LiBe⁶⁺ at a bond length of 0.2: a lower bound from the local energy, built term by term

An electron moves around two fixed nuclei on the z axis: A, of charge 4, at z = −0.1, and B, of charge 3, at z = 0.1. Its distances are a from A and b from B. E is the ground-state energy. In atomic units, without the constant Coulomb energy between A and B,
  H = −∇²/2 + V, with V = −4/a − 3/b.
A large variational calculation gives E ≈ −19.8344 (computed), and the continuum starts at 0. The task is to prove a lower bound without a basis set.

The configurations are |a − b| ≤ 0.2 ≤ a + b. Let c = (a² + b² − 0.04)/(2ab), the cosine of the angle between the directions to A and B. The lowest state is unique and has no nodes, so it is a function of a and b. With Δ = ∇²,
  |∇a|² = 1, |∇b|² = 1, ∇a·∇b = c, Δa = 2/a, Δb = 2/b.

The local energy of φ = exp(−S) is
  W = Hφ/φ = V + ΔS/2 − |∇S|²/2.
For any state ψ of this form, integration by parts gives ⟨ψ|H − W|ψ⟩ = ∫|∇ψ − ψ∇φ/φ|²/2 ≥ 0, so E ≥ inf W (Barta's inequality). Here S must be finite inside the region. It may have cusps, but no kink across a surface, which would add a delta function to W. W is concave in the coefficients of S, so optimizing them is a convex problem with one constraint for each configuration, and only a few constraints are active. Adding a multiple of f to S changes W at the rate Δf/2 − ∇S·∇f. It can raise the best bound by at most its coefficient times the sum of these rates, weighted by the active constraints' Lagrange multipliers. Limits are for ε → 0⁺. Where W diverges, the constraint is that its leading coefficient is not negative, and the rates are those of that coefficient. The rates use the printed coefficients. Multipliers and optimized values are only computed. The multipliers add up to 1, apart from those where W diverges, and negligible ones are left out. “Proved” means that W ≥ the bound, with its denominators cleared, was verified rigorously for all configurations by Bernstein subdivision. Proved bounds are rounded down, and the gaps and their percentages come from the bounds and E as printed.

Start with S = αa + βb, for which
  W = (α − 4)/a + (β − 3)/b − α²/2 − β²/2 − αβc.
With β = 3 and α = 4, E ≥ −24.5 is proved, which leaves a gap of 4.7 to the computed E.
At the optimum, the active constraints are:
  (1) a = 0.5, b = 0.7 (on the axis, on the side of A): W = −α²/2 − αβ − β²/2 + 2α + 10β/7 − 86/7, multiplier 1
  (2) a = 0.2 + ε, b = ε (at B): εW → β − 3, multiplier 5.6
  (3) a = ε, b = 0.2 + ε (at A): εW → α − 4, multiplier 5
Constraint (1) lies on a = b − 0.2, where
  W = (β − 3)/b − (α + β)²/2 + 5(α − 4)/(5b − 1).

Each new term comes from a scan of simple ones, with constants sized from the variational wave function. Every candidate in turn is added, with all the coefficients roughly optimized, and one is picked by how much of the gap it closes, with a penalty for a long Δf. The other candidates shown are sampled afterwards, favouring those that gain, but leaving out any that beat it or nearly tie. Pairs of the candidates shown are tried too, though some may be skipped. A pair is kept only if it looks clearly better than those tried that include the term picked and have no tiny coefficient. The search also tries dropping a term that it added earlier, or changing any constant in it. These tries are reported only when they are adopted.

Round 1. About 60 candidates are tried for a term γf, including these:
  f = b²/(0.1 + b), Δf = 6/(0.1 + b) − 6b/(0.1 + b)² + 2b²/(0.1 + b)³.
  f = ln(0.7 − a + b), Δf = −2/(a(0.7 − a + b)) + 2/(b(0.7 − a + b)) + 2(c − 1)/(0.7 − a + b)².
  f = ln(0.03 + a²), Δf = 6/(0.03 + a²) − 4a²/(0.03 + a²)².
  f = ln(0.03 + (a − b)²), Δf = 4(a − b)/(a(0.03 + (a − b)²)) − 4(a − b)/(b(0.03 + (a − b)²)) + 4(1 − c)/(0.03 + (a − b)²) + 8(a − b)²(c − 1)/(0.03 + (a − b)²)².
With all the coefficients optimized again:
  f | rates at (1), (2), (3) | weighted sum | best γ | bound
  b²/(0.1 + b) | −5.5, 0, 0 | −5.5 | no gain (meaning under about 1% of what is left to gain)
  ln(0.7 − a + b) | −0.63, 2, −1.1 | 5.1 | 1.8 | −20.7
  ln(0.03 + a²) | −21, 0, 0 | −21 | no gain
  ln(0.03 + (a − b)²) | −3.3, −5.7, −5.7 | −64 | −0.084 | −21.3
Keep ln(0.7 − a + b), so that S = αa + βb + γ ln(0.7 − a + b).
With γ = 1.8, β = −0.06 and α = 6.13, E ≥ −20.67 is proved, which leaves a gap of 0.84.
At the optimum, the active constraints are:
  (1) a = 0.252, b = 0.172 (on the side of B): multiplier 0.75
  (2) a = 0.11, b = 0.31 (on the axis, on the side of A): multiplier 0.25

Round 2. About 60 candidates are tried for a term δf, including these:
  f = a²/(1 + a), Δf = 6/(1 + a) − 6a/(1 + a)² + 2a²/(1 + a)³.
  f = ln(0.01 + (a − b)²), Δf = 4(a − b)/(a(0.01 + (a − b)²)) − 4(a − b)/(b(0.01 + (a − b)²)) + 4(1 − c)/(0.01 + (a − b)²) + 8(a − b)²(c − 1)/(0.01 + (a − b)²)².
  f = ln(0.03 + (a − b)²).
  f = (a − b)²/(0.03 + (a − b)²), Δf = 24(3 − 525a² + 1050ab − 525b² + 2500a⁴ − 10000a³b + 15000a²b² − 10000ab³ + 2500b⁴)/(ab(3 + 100a² − 200ab + 100b²)³).
  f = ln(0.2 + a + b), Δf = 1/(ab).
With all the coefficients optimized again:
  f | rates at (1), (2) | weighted sum | best δ | bound
  a²/(1 + a) | 0.15, 1.3 | 0.44 | 0.47 | −20.52
  ln(0.01 + (a − b)²) | −9.1, −47 | −19 | −0.0035 | −20.60
  ln(0.03 + (a − b)²) | 5.0, −34 | −4.8 | −0.017 | −20.59
  (a − b)²/(0.03 + (a − b)²) | −2.0, −14 | −5 | −0.011 | −20.61
  ln(0.2 + a + b) | −4.1, −4.9 | −4.3 | −0.10 | −20.21
Keep ln(0.2 + a + b), so that S = αa + βb + γ ln(0.7 − a + b) + δ ln(0.2 + a + b).
With δ = −0.103, γ = 1.7, β = 0.21 and α = 6.15, E ≥ −20.23 is proved, which leaves a gap of 0.40.
At the optimum, the active constraints are:
  (1) a = 0.224, b = 0.144 (on the side of B): multiplier 0.63
  (2) a = 0.082, b = 0.282 (on the axis, on the side of A): multiplier 0.19
  (3) a = 1/ε, b = 1/ε + 0.2 (far away, on the axis, on the side of A): W → −α²/2 − αβ − β²/2, multiplier 0.18

Round 3. Try other constants in the term ln(0.7 − a + b), written as ln(0.2 + k − a + b):
  k = 0.1: −21.11
  k = 0.2: −20.65
  k = 1: −20.00
Keep k = 1, so that S = αa + βb + γ ln(1.2 − a + b) + δ ln(0.2 + a + b).
With δ = −0.109, γ = 5, β = −1.521 and α = 7.846, E ≥ −20.009 is proved, which leaves a gap of 0.17.
At the optimum, the active constraints are:
  (1) a = 0.22, b = 0.15 (on the side of B): multiplier 0.64
  (2) a = 1/ε, b = 1/ε + 0.2 (far away, on the axis, on the side of A): W → −α²/2 − αβ − β²/2, multiplier 0.18
  (3) a = 0.082, b = 0.282 (on the axis, on the side of A): multiplier 0.18

Round 4. About 60 candidates are tried for a term ηf, including these:
  f = ln(0.3 − a + b), Δf = −2/(a(0.3 − a + b)) + 2/(b(0.3 − a + b)) + 2(c − 1)/(0.3 − a + b)².
  f = ln(0.4 + a − b), Δf = 2/(a(0.4 + a − b)) − 2/(b(0.4 + a − b)) + 2(c − 1)/(0.4 + a − b)².
  f = ln(0.4 − a + b), Δf = −2/(a(0.4 − a + b)) + 2/(b(0.4 − a + b)) + 2(c − 1)/(0.4 − a + b)².
  f = (a − b)⁵, Δf = 10(a − b)⁴/a − 10(a − b)⁴/b + 40(1 − c)(a − b)³.
With all the coefficients optimized again:
  f | rates at (1), (2), (3) | weighted sum | best η | bound
  ln(0.3 − a + b) | 0.37, 0, −17 | −2.8 | −0.040 | −19.907
  ln(0.4 + a − b) | −7.5, 0, 43 | 2.9 | 0.059 | −19.913
  ln(0.4 − a + b) | 2.4, 0, −14 | −0.98 | −0.14 | −19.877
  (a − b)⁵ | 0.0034, 0, 0.069 | 0.015 | 11 | −19.933
Keep ln(0.4 − a + b), so that S = αa + βb + γ ln(1.2 − a + b) + δ ln(0.2 + a + b) + η ln(0.4 − a + b).
With η = −0.14, δ = −0.113, γ = 6.06, β = −2.075 and α = 8.38, E ≥ −19.879 is proved, which leaves a gap of 0.045.
At the optimum, the active constraints are:
  (1) a = 0.197, b = 0.171 (on the side of B): multiplier 0.59
  (2) a = 1/ε, b = 1/ε + 0.2 (far away, on the axis, on the side of A): W → −α²/2 − αβ − β²/2, multiplier 0.18
  (3) a = 0.086, b = 0.286 (on the axis, on the side of A): multiplier 0.16
  (4) a = 0.29, b = 0.09 (on the axis, on the side of B): multiplier 0.07
Constraint (4) lies on a = 0.2 + b, where
  W = (β + γ + 5η − 3)/b + 5(α − γ − 5η − 4)/(1 + 5b) + 5δ/((1 + 5b)(0.4 + 2b)) + δ/(b(0.4 + 2b)) − 2δ/(0.4 + 2b)² − (α + β + 2δ/(0.4 + 2b))²/2.

Round 5. About 55 candidates are tried for a term ζf, including these:
  f = ln(0.4 + a − b).
  f = ln(0.03 + (a − b)²).
  f = ln(a² + b²), Δf = 12/(a² + b²) − 4a²/(a² + b²)² − 4b²/(a² + b²)² − 8abc/(a² + b²)².
  f = ln(a + b), Δf = 2/(a(a + b)) + 2/(b(a + b)) − 2(1 + c)/(a + b)².
  f = (a − b)³, Δf = −6a²/b + 30a + 6b²/a − 30b − 12ac + 12bc.
  f = (a − b)⁵.
With all the coefficients optimized again:
  f | rates at (1), (2), (3), (4) | weighted sum | best ζ | bound
  ln(0.4 + a − b) | −6.2, 0, 41, −13 | 2.0 | 0.018 | −19.862
  ln(0.03 + (a − b)²) | 34, 0, −46, −44 | 9.6 | 0.0016 | −19.866
  ln(a² + b²) | 1.2, 0, −17, −18 | −3.3 | −0.00047 | −19.876
  ln(a + b) | −3.5, 0, −5.6, −6.7 | −3.4 | −0.0019 | −19.871
  (a − b)³ | 0.088, 0, 0.98, −0.92 | 0.14 | 0.26 | −19.855
  (a − b)⁵ | 0.00020, 0, 0.065, −0.061 | 0.0062 | 0.75 | −19.873
Keep (a − b)³, so that S = αa + βb + γ ln(1.2 − a + b) + δ ln(0.2 + a + b) + η ln(0.4 − a + b) + ζ(a − b)³.
With ζ = 0.26, η = −0.083, δ = −0.1134, γ = 5.45, β = −1.7165 and α = 8.018, E ≥ −19.856 is proved, which leaves a gap of 0.022.

In all, S = 8.018a − 1.7165b + 5.45 ln(1.2 − a + b) − 0.1134 ln(0.2 + a + b) − 0.083 ln(0.4 − a + b) + 0.26(a − b)³
gives E ≥ −19.856. The gap is 0.46% of the first one, and 0.11% of the binding energy. Optimized, all the terms give −19.855, and leaving out one that was added earlier would give:
  without ln(1.2 − a + b): −20.08
  without ln(0.2 + a + b): −20.34
  without ln(0.4 − a + b): −19.883